A stack of three layers of electrons

Fermions with the Coulomb interaction fill parallel planes, each with density 1/(πr_s²) and a neutralizing background in that plane, with no tunnelling. In Hartree units, we bound the ground-state energy per particle, ε, for d = 0.5, 1 and 2.

Layer | Height z | Charge | r_s | Flavours | Principal masses
1 | 0 | −1 | 1 | 6 | 1, 5
2 | d | −1 | 2 | 4 | 1, 2
3 | 3d | −1 | 0.8 | 2 | 1, 2

Bounds on ε are rounded outwards (lower ones down, upper ones up). Gaps and the trial's gain come from the printed numbers.

A layer with ν flavours has kinetic energy at least t = 1/(ν m r_s²), and its Fermi sea has the exchange energy −8/(3π√ν r_s), with m the masses' geometric mean and exchange reduced by the ellipse. From above, each layer is independently a sea, a polarized sea or a crystal (a polarized determinant of Gaussians on a triangular lattice). Let x be its share of the particles.

Layer | Share x | t | Exchange | Best state | Kinetic | Potential
1 | 16/45 | 0.0745 | −0.333 | polarized | 0.4472 | −0.8157
2 | 4/45 | 0.0442 | −0.211 | polarized | 0.1768 | −0.4212
3 | 25/45 | 0.5524 | −0.745 | sea | 0.5524 | −0.7447
So Σxt = 0.3373 and ε ≤ −0.259.

From below (Onsager, Lieb–Narnhofer), smear each charge of layer i, and its background, over a ball of radius Rᵢ, and let zᵢⱼ be the layers' distances. By Newton's theorem that can only lower repulsion. The smeared energy is positive, once the self-energies 3x/(5R) are added. A sheet's potential is −2πn|z|, so unsmearing the backgrounds costs xᵢ⟨|zᵢⱼ + h − h′| − zᵢⱼ⟩/r_s,j² for each ordered pair of layers, h and h′ being heights in their balls. Within a layer that's 18xR/(35r_s²). For hollow shells 3/5 and 18/35 become 1/2 and 2/3.

d = 0.5 | 1 | 2 | 3
R | 0.99 | 0.95 | 0.85
R/r_s | 0.99 | 0.48 | 1.1
self-energy | 0.2155 | 0.0561 | 0.3922
own background | 0.1810 | 0.0109 | 0.3795
The overlap 1–2 (0.99 + 0.95 > 0.5) costs 0.0260, 2–3 (0.95 + 0.85 > 1) costs 0.0038 and 1–3 (0.99 + 0.85 > 1.5) costs 0.0002. So ε ≥ 0.3373 − 0.6638 − 0.5714 − 0.0300, which certifies −0.928.

d = 1 | 1 | 2 | 3
R | 1.03 | 1.3 | 0.86
R/r_s | 1.0 | 0.65 | 1.1
self-energy | 0.2071 | 0.0410 | 0.3876
own background | 0.1883 | 0.0149 | 0.3839
The overlap 1–2 (1.03 + 1.3 > 1) costs 0.0100. The remaining overlap 2–3 costs less than 0.0001. So ε ≥ 0.3373 − 0.6357 − 0.5871 − 0.0101, which certifies −0.896.

d = 2 | 1 | 2 | 3
R | 1.07 | 1.87 | 0.86
R/r_s | 1.1 | 0.94 | 1.1
self-energy | 0.1994 | 0.0285 | 0.3876
own background | 0.1957 | 0.0214 | 0.3839
The overlap 1–2 (1.07 + 1.87 > 2) costs 0.0010. So ε ≥ 0.3373 − 0.6155 − 0.6010 − 0.0010, which certifies −0.881.

ε ≥ | d = 0.5 | d = 1 | d = 2
equal shells | −0.983 (R = 0.72) | −0.956 (R = 0.76) | −0.952 (R = 0.78)
unequal shells | −0.980 | −0.945 | −0.928
unequal balls | −0.928 | −0.896 | −0.881
best gap/0.596, the trial's gain over Σxt | 112% | 107% | 104%